Four neutrons in the 1g9/2 shell with a Gaussian force: bounds on the ground state

Four neutrons occupy one j = 9/2 orbit, a finite basis of 10 states, as in the simplest model of ²¹²Pb on a ²⁰⁸Pb core. In MeV,
H = −2 n₀ − 0.63 n₂ − 0.21 n₄ + 0.18 n₈,
where n_J counts the pairs of angular momentum J = 0, 2, …, 8. The pair energies come, scaled and rounded, from an attraction ∝ exp(−r²/μ²) in even partial waves, and a repulsion half as strong in odd ones, with μ = 1 in units of the oscillator length. Bound E, the lowest of the 18 levels with any total spin I.

After allowing for any numerical error, bounds are rounded outwards (lower ones down, upper ones up), and the certificate's collected terms down. Gaps and percentages come from the printed numbers.

⟨H⟩ depends only on the mean n_J ≥ 0, so minimizing it under any conditions that every state obeys bounds E from below. There are 4·3/2 = 6 pairs, so E ≥ 6·(−2) = −12. That minimum has n₀ = 6.

The square of the rank-k multipole operator (k = 1, …, 9) can't be negative. Recoupled into pairs, it is G_k = 4 + 2 Σ R_k(J) n_J ≥ 0, with R_k(J) = −10{9/2 9/2 J; 9/2 9/2 k} (a 6j symbol). With v particles unpaired (the seniority), the quasi-spin Casimir gives n₀ = (4 − v)(8 − v)/20. The levels divide into 1 with v = 0, 4 with v = 2 and 13 with v = 4, so n₀ ≤ 8/5.

Of these 10 inequalities the minimum violates six. Each step imposes the violated one that raises the bound most. Only the closest runners-up are named, and bounds come from the unrounded minima.
1. G₉ = 4 − (4862 n₀ + 2652 n₂ + 612 n₄ + 51 n₆ + n₈)/2431 is −8 there. Imposing G₉ ≥ 0 gives E ≥ −3.9152, at n₀ ≈ 1.96 and n₆ ≈ 4.04. In its place, n₀ ≤ 8/5 would give −5.9720, G₁ (which was −8.0) would give −6.0050 and G₃ (which was −8.0) would give −6.9019.
2. G₇ = 4 − (43758 n₀ − 21216 n₂ + 11288 n₄ + 12597 n₆ + 927 n₈)/21879 is −2.2 there. Imposing G₇ ≥ 0 gives E ≥ −3.5674, at n₀ = 29/25, n₂ = 11/20 and n₄ = 4.29. In its place, G₁ (which was −1.1) would give −3.7633, n₀ ≤ 8/5 would give −3.8440 and G₅ (which was −0.90) would give −3.8726.
3. G₁ = 4 − (198 n₀ + 174 n₂ + 118 n₄ + 30 n₆ − 90 n₈)/99 is −4.4 there. Imposing G₁ ≥ 0 gives E ≥ −3.4047, at n₀ = 8/5, n₂ = 24/35, n₆ ≈ 2.45 and n₈ ≈ 1.26.
Now all 10 hold. For a certificate, subtract the conditions with rounded multipliers, collect terms, and give all 6 pairs the lowest coefficient:
H ≥ H − 0.82504 G₉ − 0.20515 G₇ − 0.044223 G₁
≥ −4.29766 + 0.14882 n₀ + 0.14883 n₂ + 0.15625 n₄ + 0.14882 n₆ + 0.14882 n₈
≥ −4.29766 + 6·0.14882 ≥ −3.4048. The unrounded certificate, which isn't printed, proves the stronger −3.4047.
Leaving out one group at a time, the linear program falls to −5.9720 without the odd-rank G_k, and can spare seniority or the even-rank G_k.

Trial states in this sector bound E from above. The one of seniority 0, with n_J ≈ 1.60, 0.50, 0.90, 1.30, 1.70, gives E ≤ −3.3979. The best vector in 18 determinants (6 ms), with n_J ≈ 1.60, 0.50, 0.89, 1.32, 1.69, gives E ≤ −3.3980. The best vector's excess of 0.0068 MeV over −3.4048 comes from the certificate's terms (multiplier times value in the unrounded state), led by 0.00743·0.888 for n₄ (97%). The other 3% is rounding and smaller terms.

For O of the form a†a†a† (T1) or a†a†a (T2), the three-body terms of O†O + OO† ≥ 0 cancel, which leaves 22 matrix conditions on the n_J, of size ≤ 5. Step 3 violates ten, above all T2 at rank 3/2. That one implies −103 n₀ − 47 n₂ + 255 n₄ + 93 n₆ − 67 n₈ ≥ 0, where step 3 has −54, and this cut alone gives −3.4012. With all 22, a minimum (uncertified) has n_J ≈ 1.60, 0.50, 0.89, 1.32, 1.69.
conditions | E ≥ | gap | time
sum rules | −12.0000 | 300% | <1 ms
linear program | −3.4047 | 0.23% | <1 ms
+ T1 | −3.4026 | 0.16% | 20 ms
+ T2 | −3.3981 | 0.0035% | 40 ms
Gaps to the upper bound are shares of the 2.8673 MeV of binding below −0.5307, the mean energy of all states. So −3.3981 ≤ E ≤ −3.3980 MeV, with the lower bound from the T2 row, whose own certificate isn't printed.

Adding ⟨H⟩ ≤ −3.39 and extremizing each n_J encloses its mean in the true lowest state.
J | linear program | + T1, T2
0 | 1.58 to 1.60 | 1.59 to 1.60
2 | 0.29 to 0.71 | 0.46 to 0.54
4 | 0.00 to 1.92 | 0.72 to 1.07
6 | 0.00 to 2.48 | 1.10 to 1.55
8 | 1.24 to 2.20 | 1.60 to 1.78
An average state has n₀ = 2/15, so the lowest one has at least 11.9 times as many J = 0 pairs.